Delsarte–Yudin bounds for 44 particles on the sphere S⁷ with the Riesz repulsion 1/r⁴

N = 44 classical particles lie on the unit sphere in ℝ⁸, and r is the chord between two. The energy E sums 1/r⁴ over all 946 pairs, and E₀ is its minimum.

Bounds are rounded outwards (lower ones down, upper ones up) after allowing for numerical error, which can move even a round value. Gaps come from the printed bounds.

With t = x·y = 1 − r²/2, a pair has f(t) = 1/(2 − 2t)². The zonal polynomials of S⁷ are P₁ = t, P₂ = (8t² − 1)/7, P₃ = (10t³ − 3t)/7, P₄ = (40t⁴ − 20t² + 1)/21, … By the addition theorem, each structure factor S_k = 1 + (1/22) Σ_pairs P_k(t) is a sum of squares. For h = Σ c_k P_k,
E = 968 c₀ − 22 h(1) + Σ_pairs (f − h) + 22 Σ_(k≥1) c_k S_k,
so E₀ ≥ 968 c₀ − 22 h(1) if h ≤ f and c₁, c₂, … ≥ 0.

Where should h touch f? The uniform moments are ⟨t^j⟩ = 0, 1/8, 0, 3/80, … If S₁ to S_m vanished, a particle's 43 partners would have Σ t^j = 44⟨t^j⟩ − 1 = −1, 9/2, −1, 13/20, … up to j = m. Rule m, the Gauss or Radau quadrature for these sums, puts w partners at each root t of a polynomial. As f's derivatives are nonnegative, its Hermite interpolant there is an h ≤ f. Each has c_k ≥ 0, and proves E₀ ≥ 22 Σ w f. The last column is the rule's own 1 + Σ w P_(m+1)(t), which no real configuration can make negative. All entries are calculated from the unrounded t and w.
m | polynomial | t (w) | f(t) | lower bound | S_(m+1)
1 | 43t + 1 | −0.023 (43) | 0.2388 | 225.8 | −5.1
2 | (t + 1)(12t − 1) | −1 (4.23), 1/12 (38.77) | 0.06250, 0.2975 | 259.5 | −4.6
3 | 10t² + 2t − 1 | −0.432 (16.53), 0.232 (26.47) | 0.1220, 0.4235 | 290.99 | 0
The rule for m = 4 is the same. Rule 3 has S₅ = 2.1, S₆ = 1.6, S₇ = 0.33, S₈ = 0.75, S₉ = 1.3, and nothing negative up to k = 16, so by duality those degrees add nothing.

For an explicit h of degree 3, round the nodes to −0.45, −0.45, 0.25, 0.25 (doubled where h is tangent). Calculated unrounded and shown to 5 decimals, f's divided differences are
order 0: 0.11891, 0.11891, 0.44444, 0.44444
order 1: 0.16401, 0.46505, 1.18519
order 2: 0.43007, 1.02876
order 3: 0.85527
h = 0.11891 + 0.16401(t + 0.45) + 0.43007(t + 0.45)² + 0.85527(t + 0.45)²(t − 0.25)
= 0.2365 + 0.53182t + 0.98599t² + 0.85527t³
= 0.35975 + 0.78841 P₁ + 0.86274 P₂ + 0.59869 P₃.
Here f − h = (t + 0.45)²(t − 0.25)² f⁽⁴⁾(ξ)/24 ≥ 0, h(1) = 2.60959 and E₀ ≥ 290.8.

The best of 1000 numerical descents has, numerically, 5 kinds of site (15 + 10 + 10 + 6 + 3), with t from −0.54 to 0.351. Its verified energy gives 290.99 ≤ E₀ ≤ 293.34. Random positions average 473.0, so the correlation energy (the amount that the upper bound saves) is 179.7. Relative to the correlation energy, the gap is 38% at degree 1, 19% at 2 and 1.3% at 3.

Of the remaining gap of 2.35, Σ (f − h) supplies 74.7% (all shares are uncertified, and from unrounded values). Here the trial's pairs are assigned to the relaxed optimum's nearest shell in t:
r | partners, relaxed | partners, trial | share of gap
1.240 | 26.5 | 26.27 | 53.4%
1.692 | 16.5 | 16.73 | 21.3%
The S_k supply 25.3%. Forbidding P_k at degree 3 adds the last column to the relative gap. A 0 means zero within the solvers' tolerance.
k | c_k | relaxed S_k | trial S_k | share of gap | loss
1 | 0.777 | 0 | 7.6×10⁻⁶ | under 0.1% | 109%
2 | 0.832 | 0 | 0.0014 | 1.1% | 36%
3 | 0.579 | 0 | 0.045 | 24.2% | 17%

No slack term can exceed the gap, so a ground state has every r ≥ 0.71 (by interval bounds on the last f − h; the trial's least is 1.140) and S₁ ≤ 2.35/(22c₁) ≤ 0.14, or |Σx| ≤ 2.5.